A trapped atom with Weyl spin–orbit coupling

A spin-½ particle in three continuum dimensions has H = ½p² + ½r² + ½σ·p + 0.1σ·L, with Pauli matrices σ and ħ = m = 1. Enclose E, the third level of total angular momentum J = 5/2.

Bounds, including intermediate ones, are rounded outwards (lower ones down, upper ones up). Relative gaps and percentages come from the printed numbers.

The oscillator states (n, ℓ) in this sector have ℓ = 2 or 3, and energy 2n + ℓ + 3/2. On them σ·L = 2 and −4. The term in σ·p joins (n, 2) to (n, 3), with the squared element 0.25(n + 7/2), and (n, 3) to (n + 1, 2), with 0.25(n + 1). The sector is a chain with energies aᵢ and bonds bᵢ from i to i + 1:
i | n, ℓ | aᵢ | bᵢ²
0 | 0, 2 | 3.7 | 0.875
1 | 0, 3 | 4.1 | 0.25
2 | 1, 2 | 5.7 | 1.125
3 | 1, 3 | 6.1 | 0.5
4 | 2, 2 | 7.7 | 1.375
5 | 2, 3 | 8.1 | 0.75
6 | 3, 2 | 9.7 | 1.625
7 | 3, 3 | 10.1 | 1
8 | 4, 2 | 11.7 | 1.875
9 | 4, 3 | 12.1 | 1.25

Cutting the chain gives upper bounds. For lower bounds, Cauchy–Schwarz trades each bond b of the tail for shifts −w and −b²/w of its two sites. If the tail then stays above ε, there are at most as many levels below ε as negative pivots dᵢ = aᵢ − ε − bᵢ²/dᵢ₊₁.

Keep 4 sites, with w alternating between 0.24 and 0.5 from b₃ on. Site 4 becomes 7.7 − 0.5 − 0.5/0.24 ≥ 5.116, and site 5 becomes 8.1 − 0.24 − 1.375/0.5 ≥ 5.110. Every two sites these rise by 0.96 and 1.5. At ε = 5.063:
  d₃ = 1.037 − 0.24 ≈ 0.797
  d₂ = 0.637 − 1.125/0.797 ≈ −0.77454
  d₁ = −0.963 + 0.25/0.77454 ≈ −0.64023
  d₀ = −1.363 + 0.875/0.64023 ≈ 0.0037
With two negative pivots, E ≥ 5.063. The plain cut at ε = 5.132 has
  d₃ = 0.968
  d₂ = 0.568 − 1.125/0.968 ≈ −0.59419
  d₁ = −1.032 + 0.25/0.59419 ≈ −0.61126
  d₀ = −1.432 + 0.875/0.61126 ≈ −0.00053
With three negative pivots, E ≤ 5.132.

Keep 8 sites, with w alternating between 0.16 and 0.28 from b₇ on. Site 8 becomes 11.7 − 0.28 − 1/0.16 ≥ 5.1700000, and site 9 becomes 12.1 − 0.16 − 1.875/0.28 ≥ 5.2435714. Every two sites these rise by 0.44 and 1.1. At ε = 5.0658541:
  d₇ = 5.0341459 − 0.16 ≈ 4.874146
  d₆ = 4.6341459 − 1.625/4.874146 ≈ 4.3007542
  d₅ = 3.0341459 − 0.75/4.3007542 ≈ 2.85975788
  d₄ = 2.6341459 − 1.375/2.85975788 ≈ 2.153335965
  d₃ = 1.0341459 − 0.5/2.153335965 ≈ 0.8019480414
  d₂ = 0.6341459 − 1.125/0.8019480414 ≈ −0.768688127
  d₁ = −0.9658541 + 0.25/0.768688127 ≈ −0.640624672
  d₀ = −1.3658541 + 0.875/0.640624672 ≈ 0.00000026
With two negative pivots, E ≥ 5.0658541. The plain cut at ε = 5.0658563 has
  d₇ = 5.0341437
  d₆ = 4.6341437 − 1.625/5.0341437 ≈ 4.31134799
  d₅ = 3.0341437 − 0.75/4.31134799 ≈ 2.860184186
  d₄ = 2.6341437 − 1.375/2.860184186 ≈ 2.1534054291
  d₃ = 1.0341437 − 0.5/2.1534054291 ≈ 0.8019533316
  d₂ = 0.6341437 − 1.125/0.8019533316 ≈ −0.768681073
  d₁ = −0.9658563 + 0.25/0.768681073 ≈ −0.640623887
  d₀ = −1.3658563 + 0.875/0.640623887 ≈ −0.00000027
With three negative pivots, E ≤ 5.0658563.

In exact arithmetic, with gaps relative to the oscillator energy 1:
sites | first w | lower | upper | relative gap | seconds
3 | 1.7 | 4.95 | 5.89 | 0.94 | 0.04
4 | 0.24 | 5.063 | 5.132 | 0.069 | 0.04
5 | 0.49 | 5.065 | 5.078 | 0.013 | 0.04
6 | 0.18 | 5.06582 | 5.06666 | 8.4e-4 | 0.04
8 | 0.16 | 5.0658541 | 5.0658563 | 2.2e-6 | 0.03
10 | 0.15 | 5.0658541828 | 5.0658541849 | 2.1e-9 | 0.04

The eigenstate's weights on sites 0 to 7 are about 0.1720, 0.3668, 0.1552, 0.2715, 0.0293, 0.0049, 2.0e-4 and 1.4e-5 (uncertified). Second-order perturbation theory from site 2 gives 5.7 + 0.25/1.6 − 1.125/0.4 ≈ 3.044, which is below the best lower bound by 202% of 1.

The lowest level at four values of J:
J | without σ·p | lower | upper
1/2 | 1.5 | 1.14057 | 1.14058
3/2 | 2.6 | 2.01774 | 2.01775
5/2 | 3.7 | 2.90149 | 2.90150
7/2 | 4.8 | 3.78941 | 3.78942
Of these, J = 1/2 is the lowest.